Bottom of the lowest band, from local energies, in a simple cubic lattice with space group Pm3̄n

A particle in the infinite continuum has H = −∇² + V, where

V = 0.3 C₁ − 0.3 C₂
C₁ = cos 2x + cos 2y + cos 2z
C₂ = cos 2x cos y − cos 2x cos z + cyclic

Lengths are in units of a/2π and energies of (2πħ/a)²/2m, for a cube of side a. Reciprocal vectors G = (h, j, l) have integer entries, and |G|² = h² + j² + l². Bound the least energy E₀, which is measured from V's mean. “+ cyclic” adds the two images, under x → y → z → x, of all the terms before it in its sum.

Bounds are rounded outwards (lower ones down, upper ones up). Percentages come from the printed numbers.

Term by term V ≥ −(0.3×3 + 0.3×6) = −2.7, and subdividing the cell proves V ≥ v = −0.901. To improve on E₀ ≥ −0.901, write H = (∇ + ∇S)†·(∇ + ∇S) + ε, with S real and periodic. Here ε = V + ∇²S − |∇S|² is the local energy of exp(−S). The first term is nonnegative and annihilates exp(−S), so min ε ≤ E₀ ≤ max ε (Barta).

Build S from C₁ and C₂. Each symmetrized wave C below has −∇²C = tC, so its coefficient in ∇Cᵢ·∇Cⱼ is that in CᵢCⱼ times (tᵢ + tⱼ − t)/2.

wave | t | size at most
C₁ | 4 | 3
C₂ | 5 | 6
C₃ = cos(x + y) + cos(x − y) + cyclic | 2 | 6
C₄ = cos 2x cos y cos z + cyclic | 6 | 3
C₅ = cos(2x + 2y) + cos(2x − 2y) + cyclic | 8 | 6
C₆ = cos 3x cos y + cos 3x cos z + cyclic | 10 | 6
C₇ = cos 2x cos 2y cos 2z | 12 | 1
C₈ = cos 3x cos 2y − cos 3x cos 2z + cyclic | 13 | 6
C₉ = cos 3x cos 2y cos z + cos 3x cos y cos 2z + cyclic | 14 | 6
C₁₀ = cos 4x + cos 4y + cos 4z | 16 | 3
C₁₁ = cos 4x cos y − cos 4x cos z + cyclic | 17 | 6
C₁₂ = cos 4x cos y cos z + cyclic | 18 | 3
C₁₃ = cos(3x + 3y) + cos(3x − 3y) + cyclic | 18 | 6
C₁₄ = cos 4x cos 2y + cos 4x cos 2z + cyclic | 20 | 6

C₁² = 3/2 + C₅ + (1/2) C₁₀, so |∇C₁|² = 6 − 2 C₁₀
C₁C₂ = (1/2) C₂ − (1/2) C₈ + (1/2) C₁₁, so ∇C₁·∇C₂ = C₂ + C₈ − 2 C₁₁
C₂² = 3/2 − (3/4) C₃ + (1/2) C₁ + 2 C₄ − (1/2) C₅ − (1/2) C₆ − 3 C₇ + C₉ + (1/2) C₁₀ − C₁₂ − (1/4) C₁₃ + (1/4) C₁₄, so |∇C₂|² = 15/2 − 3 C₃ + (3/2) C₁ + 4 C₄ − (1/2) C₅ + 3 C₇ − 2 C₉ − (3/2) C₁₀ + 4 C₁₂ + C₁₃ − (5/4) C₁₄

For S = s₁C₁ + s₂C₂, ε has mean −6 s₁² − 7.5 s₂², and its terms include C₁ times 0.3 − 4 s₁ − 1.5 s₂² and C₂ times −0.3 − 5 s₂ − 2 s₁s₂.

The coefficients 0.075 and −0.06 would make ∇²S cancel V. Tuned for a term-by-term estimate, S = 0.074 C₁ − 0.058 C₂ gives
ε = −0.058086 − 0.001046 C₁ − 0.001416 C₂ + 0.010092 C₃ − 0.013456 C₄ + 0.001682 C₅ − 0.010092 C₇ + 0.008584 C₈ + 0.006728 C₉ + 0.015998 C₁₀ − 0.017168 C₁₁ − 0.013456 C₁₂ − 0.003364 C₁₃ + 0.004205 C₁₄.
The waves add up to at most 0.46140 in size, so E₀ ≥ −0.5195.

Tuned for the true minimum, S = 0.066 C₁ − 0.054 C₂ gives
ε = −0.048006 + 0.031626 C₁ − 0.022872 C₂ + 0.008748 C₃ − 0.011664 C₄ + 0.001458 C₅ − 0.008748 C₇ + 0.007128 C₈ + 0.005832 C₉ + 0.013086 C₁₀ − 0.014256 C₁₁ − 0.011664 C₁₂ − 0.002916 C₁₃ + 0.003645 C₁₄.
Subdivision proves −0.1285 ≤ ε ≤ 0.157 everywhere.

Since min ε is concave in S, it can be maximized numerically, and then proved by subdivision. The listed waves join S in order of their terms' sizes in the last ε above. The shortfall is measured from the upper end of −0.05785 ≤ E₀ ≤ −0.05784, which Ritz's method and a Schur complement give in 737 fully symmetric functions (the ground state is positive, so it has that symmetry).

waves in S | rounded coefficients of C₁, C₂ | E₀ ≥ | relative shortfall | time
C₁ and C₂ | 0.066, −0.054 | −0.1278 | 121% | 0.8 s
+ C₃, C₁₁ | 0.068, −0.056 | −0.1086 | 88% | 2.4 s
+ C₄, C₈, C₁₀ | 0.072, −0.056 | −0.0867 | 50% | 0.6 s
+ C₅, C₆, C₇, C₉, C₁₂, C₁₃, C₁₄ | 0.073, −0.058 | −0.0611 | 5.6% | 0.8 s

Add one wave to C₁ and C₂ and optimize again, for six of the twelve others. C₃ with a rounded coefficient of 0.0060 gives E₀ ≥ −0.1102 (removing 25% of the shortfall), C₄ with −0.0082 gives −0.1148 (19%), C₈ with 0.00087 gives −0.1192 (12%), C₉ with 0.0012 gives −0.1199 (11%) and C₁₁ with −0.00047 gives −0.1226 (7.4%). C₁₀ removes little or nothing.

Second-order perturbation theory gives −0.3²×(3/2)/4 − 0.3²×(3/2)/5 ≈ −0.06075, which is provably too low, by about 5.0% of |E₀|.